The Hartree–Fock weight in SbN, from energy moments

SbN has a bond of 1.82 Å, with z pointing from Sb to N. Ĥ is the Coulomb Hamiltonian of 10 electrons (20 more are frozen) in 9 orbitals: 5σ² 6σ² 7σ² 3π⁴ of Hartree–Fock (RHF) in def2-TZVP (whose core potential replaces a further 28 electrons, not counted in the labels), and the span of their 4 most occupied MP2 natural virtuals. Its rounded integrals define a finite-basis problem, not the continuum one. Energies are in mEh, with totals counted from E(RHF) = −293.619 Eh. The Fock levels are 5σ −1022, 6σ −622, 7σ −417, 3π −366, 4π 96, 8σ 374 and 9σ 844. Percentages are uncertified weights of vectors in excitations i → a of the RHF determinant (only the largest are listed).

ψ is the lowest of 1436 ¹A₁ states (in C₂v), with energy E₀. Bound w = |⟨Φ|ψ⟩|², for the RHF determinant Φ, from its Lanczos coefficients a_k (diagonal) and b_k, which encode its energy moments, and a sharp floor under the second level. Bounds are rounded outwards. Widths are taken from the printed bounds; other table entries, intermediate steps and diagnostics use unrounded values.

As exceptions, (V/D)², the share of the variance and the share of the slack come from the printed numbers.

The second ¹A₁ level (93% 3π → 4π), rounded down, is β = 38. A verified Cholesky factorization of Ĥ − β plus a rank-one term proves that only ψ lies below it (this step needs the whole matrix, and is not timed below). So w is Φ's whole weight below 38. These are the heaviest excitations in ψ, each with the norm V and mean energy D of its part of ĤΦ, and the first-order weight (V/D)² (all uncertified):
excitation | coupling V | energy D | (V/D)² | weight in ψ
3π² → 4π² | 289 | 862 | 0.11 | 0.084
7σ 3π → 4π 8σ | 237 | 1112 | 0.045 | 0.017
5σ 3π → 4π 8σ | 156 | 1581 | 0.0097 | 0.0050
3π⁴ → 4π⁴ | 0 | – | 0 | 0.0032
7σ² → 8σ² | 91 | 1027 | 0.0079 | 0.0031

Their V² make up 63% of the variance, b₁² = 521.62². With a₁ = 0, Cantelli's inequality gives w ≥ 38²/(38² + 521.62²) ≈ 0.0052. Next, a₂ = 1908.91, so the Ritz values are 954.455 ∓ √(954.455² + 521.62²) = −133.24 and 2042.15. As E₀ is below the first, averaging (Ĥ − 2042.15)² in Φ gives w ≤ (521.62² + 2042.15²)/2175.39² ≈ 0.939 (Gauss). For the other side, the pivots of the Lanczos matrix minus β start from d₁ = −38, with d₂ = 1908.91 − 38 + 521.62²/38 = 9031.1. Closing the chain with a* = β + b₂²/d₂ = 38 + 1062.02²/9031.1 = 162.9 makes β an eigenvalue, with the levels −466.5, 38 and 2500.3 (Gauss–Radau) and the lowest eigenvector (1, −0.8943, 1.5091). No spectrum with these moments has less weight below β (Chebyshev–Markov–Stieltjes), so w ≥ 1/(1 + 0.8943² + 1.5091²) ≈ 0.245.

Repeating this for 10 steps (18 ms to find a_k and b_k), the lowest levels also enclose E₀ (Lehmann, Ritz). The last column uses the uncertified w = 0.8600:
k | a_k | b_k | d_k | a* | E₀ ≥ | E₀ ≤ | w ≥ | w ≤ | width/(1 − w)
1 | 0 | 522 | −38 | −7122 | −7160.1 | 0 | 0.005 | 1 | 7.1
2 | 1909 | 1062 | 9031 | 163 | −466.5 | −133.2 | 0.245 | 0.939 | 5.0
3 | 2989 | 1543 | 2826 | 881 | −240.8 | −159.1 | 0.561 | 0.907 | 2.5
4 | 3521 | 1830 | 2640 | 1307 | −195.6 | −167.2 | 0.728 | 0.890 | 1.2
5 | 3766 | 1796 | 2459 | 1349 | −181.6 | −170.7 | 0.804 | 0.880 | 0.54
6 | 3354 | 1621 | 2005 | 1349 | −177.0 | −172.4 | 0.835 | 0.873 | 0.27
7 | 2915 | 1428 | 1566 | 1340 | −175.5 | −173.4 | 0.847 | 0.867 | 0.14
8 | 3131 | 1859 | 1791 | 1967 | −174.9 | −173.8 | 0.852 | 0.864 | 0.086
9 | 4570 | 2289 | 2604 | 2051 | −174.60 | −174.04 | 0.8557 | 0.8623 | 0.047
10 | 4094 | 1707 | 2042 | 1465 | −174.43 | −174.16 | 0.8576 | 0.8611 | 0.025

At k = 3, 86% of the slack is in the lower bound, whose spectrum puts 0.37 at 38. The true second level has no weight, and the heaviest excited levels have 0.023 at 134 (91% 3π² → 4π²), 0.0060 at 443 (30% 3π² → 4π²) and 0.010 at 961 (16% 7σ² → 8σ²), uncertified. Lowering β to −68 or −132 would leave w ≥ 0.225 or 0.014. Knowing E₀ = −174.26 would give Eckart's w ≥ 38/212.26 ≈ 0.179, and Gordon's w ≤ 1/(1 + (174.26/521.62)²) ≈ 0.900, and then [0.729, 0.879] at k = 2, [0.819, 0.870] at k = 3 and [0.843, 0.866] at k = 4.

Varying Sb–N, with new orbitals each time:
Sb–N | b₁ | a₂ | b₂ | β | w ≥ (Cantelli) | w at k = 2 | w later | heaviest excitation
1.60 Å | 508 | 2032 | 1034 | 126 | 0.058 | [0.460, 0.948] | [0.8968, 0.8998] at k = 8 | 5.8% 3π² → 4π²
1.82 Å | 522 | 1909 | 1062 | 38 | 0.005 | [0.245, 0.939] | [0.8576, 0.8611] at k = 10 | 8.4% 3π² → 4π²
2.10 Å | 539 | 1774 | 1097 | −55 | none | [0.058, 0.928] | [0.7745, 0.7776] at k = 13 | 14% 3π² → 4π²
2.50 Å | 533 | 1612 | 1122 | −156 | none | [0, 0.918] | [0.5046, 0.5094] at k = 16 | 28% 3π² → 4π²
2.90 Å | 461 | 1467 | 1095 | −189 | none | [0, 0.924] | [0.2640, 0.2678] at k = 19 | 31% 3π² → 4π²

So w falls at each step from 1.60 Å to 2.90 Å.